Random isotopes in a harmonic ABAB chain: the zero-point energy

Atoms of mass 1 (A) and 1/4 (B) on the infinite ABAB chain (sites of two types alternate) have one displacement x each. An A site (1/2 of all) has 2 neighbours, and a B site has 2 neighbours. A bond costs ½K(x_i − x_j)², with K = 1, and each site has a tether ½x². Independently, with probability 1/2, each atom has its mass multiplied by 4.
Bound the quantum ground-state energy per atom, e, with ħ = 1.

Bounds and ranges, including those in percent, are rounded outwards (lower ends down, upper ends up). Gaps and other percentages come from the printed bounds.

Let ξ = 1 or 1/4 be the factor on an atom's inverse mass, so that ξ_k = ⟨ξᵏ⟩ = 5/8, 17/32, 65/128, 257/512. With D the force-constant matrix in mass-weighted coordinates, e = ½ tr √D per atom. This is 1.262847 to 1.262848 if every ξ = 1, and 0.631423 to 0.631424 if every ξ = 1/4. It is jointly concave in the ξ's and, as a trace norm, jointly convex in their square roots. By Jensen's inequality, the uniform crystal with ξ = 5/8 gives e ≤ 0.9984, and that with ξ = 9/16 = ⟨√ξ⟩² gives e ≥ 0.9471. The latter is also the energy of two pure domains, up to rounding.

At most μ₀ = 1 mode per atom can have ω > 0. The moments μ_k = tr Dᵏ per atom are sums over closed walks on the atoms. Staying has the weight 3/m on A and 3/m on B, and stepping along a bond −K/m. Using one atom j times brings a factor ξ_j:
μ₁ = (15/2)ξ₁ = 75/16
μ₂ = (153/2)ξ₂ + 8ξ₁² = 2801/64
μ₃ = (1755/2)ξ₃ + 180ξ₁ξ₂ = 129375/256
μ₄ = (20817/2)ξ₄ + 2448ξ₁ξ₃ + 608ξ₂² + 64ξ₁²ξ₂ = 6334881/1024

Now 2e sums ω over the modes, and μ_k sums ω²ᵏ. By Hölder's inequality, e ≤ ½√(μ₀μ₁) ≤ 1.0826 and e ≥ ½√(μ₁³/μ₂) ≥ 0.7670. Polynomials that are nonnegative for ω ≥ 0 and have no odd power beyond ω, summed over the modes, do better:
(ω − 1.5)²(ω − 3.5)²(ω² + 10ω + 30.25) = ω⁶ − 34.25ω⁴ + 576.4375ω² − 1312.5ω + 833.765625 ≥ 0, so 2625e ≤ 833.765625μ₀ + 576.4375μ₁ − 34.25μ₂ + μ₃, or e ≤ 0.9685.
ω(ω − 1.5)²(ω − 3.5)²(484ω³ + 4840ω² + 16741ω + 21000) = 484ω⁸ − 14477ω⁶ + 143545.75ω⁴ − 641076.1875ω² + 578812.5ω ≥ 0, so 1157625e ≥ 641076.1875μ₁ − 143545.75μ₂ + 14477μ₃ − 484μ₄, or e ≥ 0.9024.

Such polynomials with n double roots need the moments up to μ_2n, and the best roots are Gauss nodes. The moments are exact, from an expansion in the fluctuations of ξ with the listed number of terms.
n | μ_2n/μ_(2n−1) | terms | e ≥ | e ≤ | gap/upper bound | seconds from n − 1 to n
2 | 12.2 | 92 | 0.906 | 0.967 | 6.3% | 0.001
3 | 12.5 | 256 | 0.9269 | 0.9518 | 2.6% | 0.002
4 | 12.6 | 648 | 0.9390 | 0.9500 | 1.2% | 0.003
5 | 12.6 | 1492 | 0.9457 | 0.9488 | 0.33% | 0.004
6 | 12.6 | 3344 | 0.94703 | 0.94865 | 0.17% | 0.006
8 | 12.7 | 15264 | 0.948380 | 0.948565 | 0.020% | 0.02
10 | 12.7 | 65600 | 0.948523 | 0.948557 | 0.0036% | 0.1
12 | 12.8 | 273024 | 0.948548 | 0.948555 | 0.00074% | 0.5
In all, 0.948548 ≤ e ≤ 0.948555.

The random mixture lies 0.149% to 0.150% above two pure domains, so zero-point motion strictly favours demixing. At other probabilities, with n = 14:
probability | μ₁ | μ₂ | e ≥ | e ≤ | excess over domains
0.1 | 6.9375 | 76.173125 | 1.200221 | 1.200222 | 0.042% to 0.044%
0.25 | 6.09375 | 63.852 | 1.106062 | 1.106064 | 0.096% to 0.098%
0.75 | 3.28125 | 24.242 | 0.790335 | 0.790337 | 0.133% to 0.135%
0.9 | 2.4375 | 12.798125 | 0.695070 | 0.695072 | 0.072% to 0.073%